A renormalized lower bound for a spin-½ chain with XIZ and YY terms

Each site n ∈ ℤ has a spin ½, with Pauli matrices Xₙ, Yₙ, Zₙ, and

H = Σₙ [XₙZₙ₊₂ + 0.5 YₙYₙ₊₁].

Bound the ground-state energy per site, e, by consistent marginals that a matrix-product tensor compresses.

Bounds are rounded outwards (lower ones down, upper ones up). Gaps come from the printed numbers.

Take the matrix-product state with A(↑) = [[5, −5], [−5, −3]] and A(↓) = [[12, 2], [2, −7]]. On the entries 11, 12, 22 of a symmetric M, its transfer map M → ΣAMAᵀ is [[169, −2, 29], [−1, −70, 1], [29, 2, 58]], with leading eigenvalue 176.12. Contracting with the fixed point [[0.803, −0.002], [−0.002, 0.197]] (shown rounded) on both sides gives ⟨XₙZₙ₊₂⟩ = −0.4148 and ⟨YₙYₙ₊₁⟩ = −0.3898, so e ≤ −0.609. Bond dimension χ = 48 gives e ≤ −0.762. The best product state found has −0.500, which puts the correlation energy at about 0.262. Gaps to −0.762, in brackets below, are fractions of that.

Minimizing the energy over density matrices of a window whose left and right marginals agree gives e ≥ −1.119 on 3 sites (136%), −1.119 on 4 (136%), −0.832 on 5 (27%), −0.821 on 6 (23%) and −0.821 on 7 (23%), the last in 2 s.

Beyond six sites, keep only ω = (1⊗W⊗1)ρ(1⊗W⊗1)ᵀ, of side 4χ², where W sends the inner spins to the product of their matrices: ↑↑ → [[50, −10], [−10, 34]], ↑↓ → [[50, 45], [−66, 11]], ↓↑ → [[50, −66], [45, 11]], ↓↓ → [[148, 10], [10, 53]], and so on. If R and L multiply in one more spin's matrix on the right and on the left, the next length's ω′ ⪰ 0 has tr_right ω′ = (1⊗R)ω(1⊗R)ᵀ and tr_left ω′ = (L⊗1)ω(L⊗1)ᵀ. The true state meets all these conditions whatever the tensor, so each entry below is a lower bound on e. A column ends when it stalls, closes the gap or grows costly.

sites | side of ρ | the tensor above | a χ = 3 tensor with energy −0.703 | a χ = 4 tensor with energy −0.736
8 | 256 | −0.821 (23%), 0.2 s | −0.821 (23%), 0.5 s | −0.821 (23%), 4 s
12 | 4096 | −0.820 (22%), 0.4 s | −0.808 (18%), 2 s | −0.794 (12%), 14 s
16 | 65536 | not run | −0.807 (17%), 3 s | −0.792 (11%), 21 s
24 | 2²⁴ | not run | not run | −0.792 (11%), 41 s

Compression leaves a gap of 0.030 at best in this table, 2.0 times smaller than the 0.059 of seven full sites. A random χ = 2 tensor gives −0.820 (22%) on 12 sites. Altogether −0.792 ≤ e ≤ −0.762. The lower bound comes from the table's entry for 24 sites and χ = 4, and the upper from the state with χ = 48, by separate certificates that are not printed.

uncertified mean | optimum on 24 sites, χ = 4 | a trial state of large χ
XₙZₙ₊₂ | −0.5725 | −0.4979
YₙYₙ₊₁ | −0.4375 | −0.5292